Bosons with frustrated hopping on the ruby lattice at filling 1

Each site of the infinite ruby lattice (the 3.4.6.4 tiling) holds any number of bosons, n = b†b. A site has 2 hexagon bonds and 2 triangle bonds.
H = Σ_hexagon K_ij + Σ_triangle K_ij + Σ u_i, with K_ij = b_i†b_j + h.c. and u = 15n(n − 1).
Bound e, the lowest energy per site at mean density ⟨n⟩ = 1.

Bounds and percentage ranges are rounded outwards (lower ends down, upper ends up). Gaps and other percentages come from the printed numbers.

Anderson's bound writes H as a sum of overlapping cluster Hamiltonians h, each at least its lowest level. A chemical potential handles the density: replacing u by v = u − 2n shifts e by −2. Each h conserves N = Σ n, so small N can be diagonalized (levels at or near the minimum are rounded down, to certified floors). For the tail of large N, h is bounded by a sum of one-site floors, since ±K_ij ≤ n_i + n_j.
A hexagon bond has h = K₁₂ + ¼(v₁ + v₂). On |0, 2⟩, |1, 1⟩, |2, 0⟩ it is [13/2, √2, 0; √2, −1, √2; 0, √2, 13/2]. For N = 0…2 the lowest levels are 0, −1.5001, −1.5001. For whole n the floor is 3.75n² − 5.25n ≥ 5n − 6.5 on each end, so h ≥ 5N − 13, which is at least 2 from N = 3 on.
A triangle bond has the same h as a hexagon bond.
So e ≥ 2 − 1.5001 − 1.5001 ≥ −1.001.

For the star of bonds around a site, let h be 0.8u − 11.03n at the centre, plus the mean of 0.1u − n + K over its 2 hexagon neighbours, plus the mean of 0.1u − n + K over its 2 triangle neighbours. For N = 0…9 the lowest levels are 0, −11.124, −11.854, −12.484, −13.007, −13.3988, −12.797, −11.996, −11.001, −9.773. For whole n the floor is 12n² − 25.03n ≥ 2n − 15.03 on the centre, 0.75n² − 1.75n ≥ 2n − 4.5 on each of 2 tips and 0.75n² − 1.75n ≥ 2n − 4.5 on each of 2 tips, so h ≥ 2N − 33.03, which is at least −13.03 from N = 10 on. The stars add up to H with u replaced by u − 13.03n, so e ≥ 13.03 − 13.3988 ≥ −0.369.

Trial states bound e from above. The best Gutzwiller product of one-site states that was found has n = 1. On-site energy 0 and hopping 0 give e ≤ 0.000. Products of clusters of 2 sites, holding 1/6 of the hexagon bonds and 1/3 of the triangle bonds, give −0.066. Those of 3 sites, holding all the triangle bonds, give −0.120.

In the table, a cluster's bonds first have equal weights within a class, each with its share of its ends. Then each u, n and bond gets its own weight. The chemical potential is optimized for every entry. Sectors up to the listed N (lower for a row's smaller clusters) are certified one by one. A star's rim is the bonds among its tips. An asterisk means that the tail's floor is reached, so a higher N could do better. Gaps from the reweighted bounds to −0.120 are relative to T = 0.227, the size of the hopping energy in the cluster product.
clusters | sites | N ≤ | states in the largest sector | e ≥ (equal) | e ≥ (reweighted) | gap | seconds
bonds | 2, 2 | 24 | 25 | −1.001 | −1.001 | 388% | 0.2
pairs of adjacent bonds of one class | 3, 3 | 6 | 28 | −0.707 | −0.625 | 222% | 0.2
triangles + hexagon bonds | 3, 2 | 6 | 28 | −0.717 | −0.677 | 245% | 0.1
4-rings | 4 | 8 | 165 | −0.554 | −0.554 | 191% | 0.1
stars | 5 | 9 | 715 | −0.451 | −0.369 | 110% | 1
stars with their rims | 5 | 9 | 715 | −0.418 | −0.318* | 87% | 1

For the stars with their rims, leaving the weights of n, of u or of the bonds unoptimized gives −0.370, −0.411 or −0.376. With all weights free, also making equivalent sites agree on every P(n) up to n = 4 adds nothing visible. Thus −0.318 ≤ e ≤ −0.120, and the Gutzwiller bound is too high by 52% to 141% of T.

With the hopping scaled by s, using reweighted stars with their rims:
s | e ≥ | Gutzwiller e ≤ | its largest |⟨b⟩|
1/4 | −0.018 | 0.000 | 0
1/2 | −0.074 | 0.000 | 0
3/4 | −0.173 | 0.000 | 0
5/4 | −0.512 | 0.000 | 0
3/2 | −0.753 | 0.000 | 0
2 | −1.372 | −0.033 | 0.43
As e is concave in s, the true hopping energy at s = 1 is at least (−1.372 + 0.12)/1 = −1.252 and at most (−0.12 + 0.018)/0.75 = −0.136.